A band-filling lower bound for the infinite-U Hubbard model on the simple cubic lattice at n = 7/8

Spin-½ electrons move on an infinite three-dimensional lattice, and the operators c are projected so that no site is doubly occupied. The bond vectors, in the lattice basis, are (1,0,0), (0,1,0), (0,0,1). Each site has six bonds.

  H = −Σ_bonds t T_ij,

with T_ij = Σ_σ (c†_iσ c_jσ + h.c.) and n_i = n_i↑ + n_i↓. Here t = 1. There are n = 7/8 electrons per site, and e is the ground-state energy per site. How well does Pauli's principle for the projected operators bound e?

Bounds are rounded outwards (lower ones down, upper ones up), and a tiny safety margin can shift even round values. Gaps and percentages come from the printed numbers.

All sites are equivalent, so a ground state averaged over lattice symmetries and spin rotations has ⟨n_iσ⟩ = 7/16. The projected operators obey {c_iσ, c†_jσ} = δ_ij (1 − n_i,−σ), so a level ε of the hopping matrix holds at most 9/16 of an electron of each spin. For any μ,
  e ≥ 0.875μ + 2 avg f(ε), with f = min(0, τ) and τ = (9/16)(ε − μ),
where avg is the mean over the levels.

The band is ε = −2 cos k₁ − 2 cos k₂ − 2 cos k₃. Let w sum the products of t over the walks of j steps from the origin to each site. By j:
    1: 1 on (−1,0,0), (0,−1,0), (0,0,−1), (0,0,1), (0,1,0), (1,0,0). Σw² = 6.
    2: 6 on (0,0,0); 2 on (−1,−1,0), (−1,0,−1), (−1,0,1), (−1,1,0), (0,−1,−1), (0,−1,1), (0,1,−1), (0,1,1), (1,−1,0), (1,0,−1), (1,0,1), (1,1,0); 1 on (−2,0,0), (0,−2,0), (0,0,−2), (0,0,2), (0,2,0), (2,0,0). Σw² = 90.
    3: 15 on 6 sites; 6 on 8 sites; 3 on 24 sites; 1 on 6 sites. Σw² = 1860.
    4: 90 on (0,0,0); 48 on 12 sites; 28 on 6 sites; 12 on 24 sites; 6 on 12 sites; 4 on 24 sites; 1 on 6 sites. Σw² = 44730.
    5: 310 on 6 sites; 180 on 8 sites; 110 on 24 sites; 45 on 6 sites; 30 on 24 sites; 20 on 24 sites; 10 on 24 sites; 5 on 24 sites; 1 on 6 sites. Σw² = 1172556.
    6: 1860 on (0,0,0); 1200 on 12 sites; 795 on 6 sites; 480 on 24 sites; 300 on 12 sites; 210 on 24 sites; 90 on 8 sites; 66 on 6 sites; 60 on 48 sites; 30 on 24 sites; 20 on 12 sites; 15 on 24 sites; 6 on 24 sites; 1 on 6 sites. Σw² = 32496156.
The moment M_j = avg ε^j is (−1)^j w at the start, and M_2j = Σw². So M_2 = 6, M_4 = 90, M_6 = 1860 and M_8 = 44730, and odd ones vanish.

A site's |t| add up to 6, so x = ε/6 lies in [−1, 1], and any polynomial p(x) ≤ f there gives a bound. It suffices that p ≤ 0 and p ≤ τ, which exact root isolation confirms. The mean of x^j is M_j/6^j, shown rounded where it is long.
  μ = 1.6: τ = 0.5625ε − 0.9, p = −1.73x² + 2.61x − 0.985, and 1.4 + 2(−0.985 − 1.73 × 1/6) gives e ≥ −1.1467.
  μ = 2.4: τ = 0.5625ε − 1.35, p = −1.014x⁴ − 1.455x³ − 0.576x² + 3.336x − 1.351, and 2.1 + 2(−1.351 − 0.576 × 1/6 − 1.014 × 5/72) gives e ≥ −0.9349.
  μ = 2.2: τ = 0.5625ε − 1.2375, p = 1.811x⁶ + 1.285x⁵ − 2.417x⁴ − 2.395x³ − 0.462x² + 3.416x − 1.239, and 1.925 + 2(−1.239 − 0.462 × 1/6 − 2.417 × 5/72 + 1.811 × 0.039866) gives e ≥ −0.8983.
For the last, with each entry rounded from its exact value:
ε | τ | f | p
−6 | −4.613 | −4.613 | −4.613
−4.5 | −3.769 | −3.769 | −3.798
−3 | −2.925 | −2.925 | −2.926
−1.5 | −2.081 | −2.081 | −2.095
0 | −1.238 | −1.238 | −1.239
1.5 | −0.394 | −0.394 | −0.459
3 | 0.450 | 0 | −0.028
4.5 | 1.294 | 0 | −0.085
6 | 2.138 | 0 | −0.001

Upper bounds come from trial states. Uncorrelated sites, filled at random, have energy 0. A Fermi sea with one fixed spin direction on each site (a net spin of 0.44 per site) gives e ≤ −0.5017. Separate rods holding 2/3 of the bonds, in matrix-product states of bond dimension 50, give e ≤ −0.4092. A gap is the distance from a lower bound to −0.5017, relative to the energy 0.5017 gained over the uncorrelated sites.

Higher degrees use longer walks:
highest degree allowed | μ | lower bound | gap | seconds
2 | 1.6 | −1.1467 | 129% | 0.1
4 | 2.4 | −0.9349 | 86% | <0.1
6 | 2.2 | −0.8983 | 79% | <0.1
8 | 2 | −0.8727 | 74% | 0.1
12 | 2.09 | −0.8537 | 70% | 0.2
16 | 1.98 | −0.8420 | 68% | 0.2
24 | 1.96 | −0.8334 | 66% | 0.4

Without the projection, the degree-24 bound on the free band is −1.9984, a gap of 298%. The table's last row closes 78% of that.

Anderson's bound instead spreads one cell of H − μN over equivalent terms of an operator h on the sites 000 001 010 011 100 101, numbered from 1, and takes its lowest level over all particle numbers. Sites are named by position, so 100 is the site at (1,0,0). The best weights, at μ = 6, round to
  h = −0.18 T_12 − 1.78(T_13 + T_15 + T_24 + T_26)/4 − 1.04(T_34 + T_56)/2 − 2.14(n_1 + n_2)/2 − 3.86(n_3 + n_4 + n_5 + n_6)/4.
With 0, 1, 2, … electrons the lowest levels are about 0.00, −2.01, −3.71, −4.86, −5.66, −6.000, −6.000. The proved minimum gives e ≥ −6.0001 + 6 × 0.875 = −0.7501.
Below, n varies, and new upper bounds are from mean-field states.
n | no projection | degree 24 | cluster | upper bound
1/8 | −0.5902 | −0.5836 | −0.7501 | −0.5017
1/4 | −1.0147 | −0.9753 | −1.3359 | −0.7827
1/2 | −1.5856 | −1.3724 | −1.7455 | −1.0014
3/4 | −1.9156 | −1.2217 | −1.2777 | −0.7827
7/8 | −1.9984 | −0.8334 | −0.7501 | −0.5017
The cluster beats the degree-24 bound at n = 7/8.

Result: −0.7501 ≤ e ≤ −0.5017, a gap of 50%. The lower bound comes from the cluster, as worked above.